Bottom of the lowest band, from local energies, in a tetragonal lattice with space group P4/mmm

A particle in the infinite continuum has H = −∇² + V, where

V = 1.5 C₁ + C₂
C₁ = cos x + cos y
C₂ = cos x cos z + cos y cos z

The coordinates are the phases bᵢ·r of the cell's reciprocal basis, so ∇² = ∂x² + ∂y² + 0.75∂z², with energies in units of ħ²b₁²/2m. Reciprocal vectors G = (h, j, l) have integer entries, and |G|² = h² + j² + 0.75l². Bound the least energy E₀, which is measured from V's mean.

Bounds are rounded outwards (lower ones down, upper ones up). Percentages come from the printed numbers.

Term by term, V ≥ v = −(1.5×2 + 1×2) = −5. To improve on E₀ ≥ −5, write H = (∇ + ∇S)†·(∇ + ∇S) + ε, with S real and periodic. Here ε = V + ∇²S − |∇S|² is the local energy of exp(−S). The first term is nonnegative and annihilates exp(−S), so min ε ≤ E₀ ≤ max ε (Barta).

Build S from C₁ and C₂. Each symmetrized wave C below has −∇²C = tC, so its coefficient in ∇Cᵢ·∇Cⱼ is that in CᵢCⱼ times (tᵢ + tⱼ − t)/2.

wave | t | size at most
C₁ | 1 | 2
C₂ | 1.75 | 2
C₃ = cos z | 0.75 | 1
C₄ = cos x cos y | 2 | 1
C₅ = cos x cos y cos z | 2.75 | 1
C₆ = cos 2z | 3 | 1
C₇ = cos 2x + cos 2y | 4 | 2
C₈ = cos 2x cos z + cos 2y cos z | 4.75 | 2
C₉ = cos x cos y cos 2z | 5 | 1
C₁₀ = cos 2x cos 2z + cos 2y cos 2z | 7 | 2

C₁² = 1 + 2 C₄ + (1/2) C₇, so |∇C₁|² = 1 − (1/2) C₇
C₁C₂ = C₃ + 2 C₅ + (1/2) C₈, so ∇C₁·∇C₂ = C₃ − (1/2) C₈
C₂² = 1/2 + C₄ + (1/2) C₆ + (1/4) C₇ + C₉ + (1/4) C₁₀, so |∇C₂|² = 7/8 + (3/4) C₄ + (1/8) C₆ − (1/16) C₇ − (3/4) C₉ − (7/16) C₁₀

For S = s₁C₁ + s₂C₂, ε has mean −s₁² − 0.875 s₂², and its terms include C₁ times 1.5 − s₁ and C₂ times 1 − 1.75 s₂.

The coefficients 1.5 and 4/7 would make ∇²S cancel V. Tuned for a term-by-term estimate, S = 0.5 C₂ gives
ε = −0.21875 + 1.5 C₁ + 0.125 C₂ − 0.1875 C₄ − 0.03125 C₆ + 0.015625 C₇ + 0.1875 C₉ + 0.109375 C₁₀.
The waves add up to at most 3.907 in size, so E₀ ≥ −4.13.

Tuned for the true minimum, S = 0.52 C₁ + 0.44 C₂ gives
ε = −0.4398 + 0.98 C₁ + 0.23 C₂ − 0.4576 C₃ − 0.1452 C₄ − 0.0242 C₆ + 0.1473 C₇ + 0.2288 C₈ + 0.1452 C₉ + 0.0847 C₁₀.
At (π, π, π/2), ε ≈ −2.54, and subdivision proves −2.64 ≤ ε ≤ 2.5 everywhere.

Since min ε is concave in S, it can be maximized numerically, and then proved by subdivision. The listed waves join S in order of their terms' sizes in the last ε above. The shortfall is measured from the upper end of −2.19821 ≤ E₀ ≤ −2.19820, which Ritz's method and a Schur complement give in 844 fully symmetric functions (the ground state is positive, so it has that symmetry).

waves in S | rounded coefficients of C₁, C₂ | E₀ ≥ | relative shortfall | time
C₁ and C₂ | 0.52, 0.43 | −2.637 | 20% | 56 ms
+ C₃, C₈ | 0.87, 0.38 | −2.349 | 6.9% | 0.2 s
+ C₄, C₇, C₁₀ | 1.0, 0.20 | −2.322 | 5.6% | 0.8 s
+ C₅, C₆, C₉ | 1.1, 0.18 | −2.275 | 3.5% | 1.2 s
+ 10 more from the previous row's ε | 1.2, 0.27 | −2.216 | 0.81% | 1.0 s
+ 20 more from the previous row's ε | 1.2, 0.31 | −2.2031 | 0.22% | 2.0 s

Add one wave to C₁ and C₂ and optimize again, for six of the eight others. C₃ with a rounded coefficient of −0.70 gives E₀ ≥ −2.497 (removing 32% of the shortfall), C₄ with −0.25 gives −2.600 (8.4%), C₇ with 0.058 gives −2.533 (24%), C₈ with 0.061 gives −2.445 (44%), C₉ with 0.036 gives −2.620 (3.9%) and C₁₀ with 0.027 gives −2.476 (37%).

Second-order perturbation theory gives −1.5²×1/1 − 1²×(1/2)/1.75 ≈ −2.536, which is provably too low, by about 15% of |E₀|.